The best shape of cluster for the Hubbard model on the square lattice with diagonal bonds at n = 1

Spin-½ electrons move on an infinite two-dimensional lattice. The bond vectors, in the lattice basis, are of two types:
  α (sides): (1,0), (0,1), with t = 1
  β (diagonals): (1,1), (1,−1), with t = −0.3
Each site has eight bonds.

  H = −Σ_bonds t T_ij + Σ_sites U d_i,

with T_ij = Σ_σ (c†_iσ c_jσ + h.c.), n_i = n_i↑ + n_i↓ and d_i = n_i↑ n_i↓. Here U = 6. There is n = 1 electron per site, and e is the ground-state energy per site.

Which of these clusters of five sites gives the highest lower bound on e? Sites are named by position, so 10 is the site at (1,0).
  (a) 00 02 11 21 30
  (b) 01 02 10 13 21
  (c) 00 02 11 21 31
  (d) 02 10 11 13 22
  (e) 01 02 11 20 22
  (f) 01 02 03 10 13
  (g) 01 02 10 11 21
  (h) 01 10 11 12 21
  (i) 00 01 02 10 11

Bounds are rounded outwards (lower ones down, upper ones up), and a tiny safety margin can shift even round values. Gaps come from the printed numbers.

Averaging a ground state over the lattice's symmetries keeps its energy and gives equivalent terms equal means. So if a cluster operator h has the same total coefficient, for each type of term, as one cell of H − μ Σ n_i, then e − μ = ⟨h⟩, which is at least the lowest level λ of h over all sectors of particle number and Sᶻ. Each bound has its own best μ, and a cluster's means refer to a mixture of the lowest states of h with the right density. A cell has two α bonds and two β bonds, so with the sites numbered as listed, equal weights are:
cluster | bonds | shape | weight of a bond (α, β) | of a site
(a) | α 34, β 13 23 45 | tree | 2, 2/3 | 1/5
(b) | α 12, β 13 24 35 | path | 2, 2/3 | 1/5
(c) | α 34 45, β 13 23 | tree | 1, 1 | 1/5
(d) | α 23, β 13 14 35 45 | 4-ring, one dangling site | 2, 1/2 | 1/5
(e) | α 12 13, β 23 34 35 | triangle, two dangling sites | 1, 2/3 | 1/5
(f) | α 12 23 35, β 14 25 | triangle, two dangling sites | 2/3, 1 | 1/5
(g) | α 12 14 34 45, β 13 24 35 | three triangles | 1/2, 2/3 | 1/5
(h) | α 13 23 34 35, β 12 14 25 45 | four triangles | 1/2, 1/2 | 1/5
(i) | α 12 14 23 25 45, β 15 24 35 | five triangles | 2/5, 2/3 | 1/5

Upper bounds come from trial states. Uncorrelated sites, filled at random so as to minimize just the on-site terms, have energy 0. A Hartree–Fock state in a doubled cell (local spins up to 0.41, hardly any net spin) gives e ≤ −0.5926. Separate strips holding 3/4 of the bonds, in matrix-product states of bond dimension 120, give e ≤ −0.5734. A gap is the distance from a lower bound to −0.5926, relative to the energy 0.5926 gained over the uncorrelated sites.

Each bound is at its best μ. N lists the particle numbers in one optimal mixture, with uncertified probabilities.
cluster | equal weights | optimized weights | gap | N | seconds
(a) | −3.4916 | −2.8491 | 381% | 4 (0.217), 5 (0.564), 6 (0.217), others (0.002) | 0.4
(b) | −3.5962 | −2.9180 | 392% | 4 (0.16), 5 (0.68), 6 (0.16) | 0.3
(c) | −2.4551 | −2.1763 | 267% | 5 (0.99), others (0.01) | 0.2
(d) | −3.5678 | −2.8494 | 381% | 3 (0.151), 4 (0.009), 5 (0.676), 6 (0.016), 7 (0.148) | 0.3
(e) | −2.3141 | −1.6943 | 186% | 4 (0.275), 5 (0.450), 6 (0.273), others (0.002) | 0.4
(f) | −2.1207 | −1.6333 | 176% | 4 (0.149), 5 (0.700), 6 (0.150), others (0.001) | 0.5
(g) | −1.6183 | −1.3266 | 124% | 4 (0.027), 5 (0.946), 6 (0.027) | 0.3
(h) | −1.3219 | −1.1469 | 94% | 5 | <0.1
(i) | −1.2637 | −1.1011 | 86% | 4 (0.04), 5 (0.92), 6 (0.04) | 0.3

Cluster (i) is best either way. Reweighting helps (d) most, by 0.7184.

The weights of (b), at μ = 3, round to
  h = −2 T_12 + 0.3 T_13 + 0.29 T_24 + 0.01 T_35 + 2.96 d_1 + 2.93 d_2 + 0.07 d_3 + 0.04 d_4 − 1.48 n_1 − 1.46 n_2 − 0.04 n_3 − 0.02 n_4.
With 0, 1, 2, … electrons the lowest levels are about 0.00, −3.50, −5.80, −5.873, −5.918, −5.918, −5.918, −5.877, −5.81, −3.50, 0.00. The proved minimum gives e ≥ −5.9182 + 3 = −2.9182. A separate certificate, not shown, has less rounded coefficients, and its own minimum over all particle numbers gives −2.9180.

The weights of (h), at μ = 2.42, round to
  h = −2(T_13 + T_23 + T_34 + T_35)/4 + 0.6(T_12 + T_14 + T_25 + T_45)/4 + 2.47(d_1 + d_2 + d_4 + d_5)/4 + 3.53 d_3 − 0.98(n_1 + n_2 + n_4 + n_5)/4 − 1.44 n_3.
The levels are about 0.00, −1.94, −2.67, −3.17, −3.565, −3.567, −3.517, −3.20, −2.89, −1.45, 1.16. The proved minimum gives e ≥ −3.5669 + 2.42 = −1.1469.

For (i), at μ = 2.38, h is the sum over rows of the coefficient times the average of the operators.
operators | equal share | mean at equal shares (uncertified) | optimized coefficient, rounded
T_ij on α bonds, total −2:
  T_12 | 1/5 | 0.67 | −0.53
  T_14 | 1/5 | 1.09 | −0.35
  T_23 | 1/5 | 1.42 | −0.23
  T_25 | 1/5 | 0.61 | −0.54
  T_45 | 1/5 | 1.00 | −0.35
T_ij on β bonds, total 0.6:
  T_15 | 1/3 | −0.02 | 0.31
  T_24 | 1/3 | −0.05 | 0.25
  T_35 | 1/3 | −0.18 | 0.04
d_i, total 6:
  d_1 | 1/5 | 0.11 | 0.86
  d_2 | 1/5 | 0.16 | 3.21
  d_3 | 1/5 | 0.09 | −0.05
  d_4 | 1/5 | 0.14 | 1.05
  d_5 | 1/5 | 0.09 | 0.93
n_i, total −2.38:
  n_1 | 1/5 | 1.01 | −0.33
  n_2 | 1/5 | 1.03 | −1.39
  n_3 | 1/5 | 0.96 | 0.04
  n_4 | 1/5 | 1.02 | −0.34
  n_5 | 1/5 | 0.98 | −0.36
The levels are about 0.00, −1.75, −2.55, −3.11, −3.484, −3.482, −3.474, −3.33, −2.86, −1.14, 1.24. The proved minimum gives e ≥ −3.4840 + 2.38 = −1.1040. A separate certificate with less rounded coefficients gives −1.1011. Equal weights let ⟨T_23⟩ exceed ⟨T_25⟩ by 0.81, and the optimum brings both to about 0.85.

The gap 0.5085 of (i) splits among the terms of H by the difference of their uncertified means:
term | coefficient per site | mean in the bound | in the best trial state | part of the gap
T_ij on α bonds | −2 | 0.8546 | 0.5326 | 0.644
T_ij on β bonds | 0.6 | −0.0196 | 0.0000 | 0.012
d_i | 6 | 0.1033 | 0.0788 | −0.147

Two shapes can share H, each adding its own λ. Pairing (i) with (h) gives −1.0660, and pairing it with (a), (b), (c), (d), (e), (f) or (g) gains nothing at this precision.

Result: −1.0660 ≤ e ≤ −0.5926, a gap of 80%. The lower bound comes from pairing (i) with (h), by a separate certificate that is not shown.

With U set to zero, the optimized bounds become (a) −4.0891, (b) −4.1726, (c) −3.4285, (d) −4.0891, (e) −2.8285, (f) −2.8285, (g) −2.4604, (h) −2.3001 and (i) −2.0001, so the lead is unchanged.